Ground state of 24 particles with the inverse-cube repulsion 1/r³ in a 2D harmonic trap

24 identical classical particles move in 2 dimensions, each with the energy U = ρ²/2 at distance ρ from the centre. Each of the 276 pairs adds v = 1/r³, with r the straight-line distance. Enclose the lowest energy E₀ over all configurations.

Bounds are rounded outwards (lower ones down, upper ones up). Gaps come from the printed bounds.

The tangent in r² at r = 2.36 gives v ≥ 0.19019 − 0.02049r² (rounded outwards). As Σ_pairs r² ≤ 24 Σρ², each particle is left with U − 0.49176ρ² ≥ 0, and E₀ ≥ 52.4. A regular 24-gon at ρ = 2.9 has the distances 0.757, 1.501, 2.22, 2.9, 3.531, 4.101, 4.601, 5.023, 5.359, 5.602, 5.75, 5.8. Unrounded, they give v = 2.305, 0.2956, 0.09145, 0.04100, 0.02272, 0.01450, 0.01026, 0.007891, 0.006499, 0.005687, 0.005259, 0.005125, with U = 4.205, so E₀ ≤ 168.4.

The best of 600 numerical descents (one mirror line), with its particles grouped by ρ, and with distances and energies from the unrounded positions:
particles | ρ | azimuths φ (°) | nearest r | ΣU | Σv within
3 | 0.634 | 49 166 283 | 1.084 | 0.6028 | 2.2747
8 | 1.37 to 1.73 | 30 77 120 166 212 255 302 346 | 1.09 to 1.19 | 10.0871 | 5.5435
13 | 2.56 to 2.91 | 0 27 55 83 110 138 166 194 222 249 277 305 332 | 1.19 to 1.28 | 47.7106 | 7.1946
Pairs between rows add 8.5303 (1 with 2), 2.2573 (1 with 3), 13.1334 (2 with 3). The total, verified and rounded up, gives E₀ ≤ 97.335.

Let K(x, x′) = Σ_m K_m(ρ, ρ′) cos m(φ − φ′). If each K_m is a positive semidefinite form in a few functions of ρ, then Σ_ij K, with i = j included, is a sum of squares. Subtracting it and sharing the one-body terms among the pairs gives E₀ ≥ 276 min [v − 2K(x, x′) + W(x) + W(x′)] with W = [U − K(x, x)]/23. With functions adapted to the trial configuration above, a semidefinite program picks K at sampled positions, and the minimum is then bounded rigorously on small cells, and far out by the growth of U. Its dual, the relaxed optimum, is a pair distribution that no configuration need have. The table gives its (uncertified) particle count and mean ρ in zones cut midway between the rows above. Gaps are relative to 24a|v′(a)| = 41.7, with a = 1.20 the median nearest distance.
functions for m = 0, 1, … | relaxed optimum | lower bound | gap | seconds
4 2 1 1 1 | 0.41 at 0.72, 19.27 at 1.45, 4.32 at 2.86 | 69.3 | 67% | 4.7
5 3 2 2 2 1 1 | 2.33 at 0.8, 10.62 at 1.44, 11.05 at 2.5 | 84.6 | 31% | 4.7
6 5 4 3 3 3 2 2 1 1 1 | 2.44 at 0.67, 10.18 at 1.57, 11.38 at 2.67 | 94.20 | 7.5% | 8.8
8 6 6 6 5 5 4 4 3 3 2 2 2 1 1 1 | 3.29 at 0.68, 8.44 at 1.64, 12.27 at 2.73 | 96.788 | 1.3% | 13
10 9 8 8 7 7 6 6 6 5 5 4 4 4 3 3 2 2 2 1 1 1 1 | 2.96 at 0.64, 8.51 at 1.61, 12.53 at 2.72 | 96.997 | 0.81% | 29

A harmonic costs nothing on a thin ring where its own sum vanishes. On the trial's largest row, the unrounded angles give Σ_ij cos m(φ − φ′) = 0.003, 0.0003, 0.0005, 3×10⁻⁵, 0.05, 0.0009, 0.0005, 0.13, 0.0002, 0.01, 0.01, 0.4, 167.35, 0.52 for m = 1 to 14. Of the best kernel's gap of 0.338 (with shares from unrounded values), 16% is the trial's Σ_ij K, led by m = 0 (5%) and m = 3 (3%). Passing from sampled positions to whole cells loses 46%, and the rest is pairs above the minimum.

The number n of particles with ρ < 2.125 is 11 in the trial and 11.47 in the best kernel's relaxed optimum. Once n is fixed, pairs with two, one or no particles there can have separate minima. For n = 11 a new kernel gives 55 × 0.348819 + 143 × 0.351732 + 78 × 0.353394 ≥ 97.047. One more kernel is made for n = 0 to 10 together and one for n = 12 to 24 together (116 s in all), and each n takes the best bound from any kernel, the earlier ones included:
n | E, at least
0 to 8 | 97.379
9 | 97.255
10 | 97.128
11 | 97.047
12 | 97.041
13 | 97.088
14 | 97.137
15 | 97.186
16 | 97.237
17 | 97.288
18 to 24 | 97.341
Bounds above 97.335 rule out all but n = 9 to 17 for a ground state. In all, 97.041 ≤ E₀ ≤ 97.335, a gap of 0.71% against the tangent's 108%.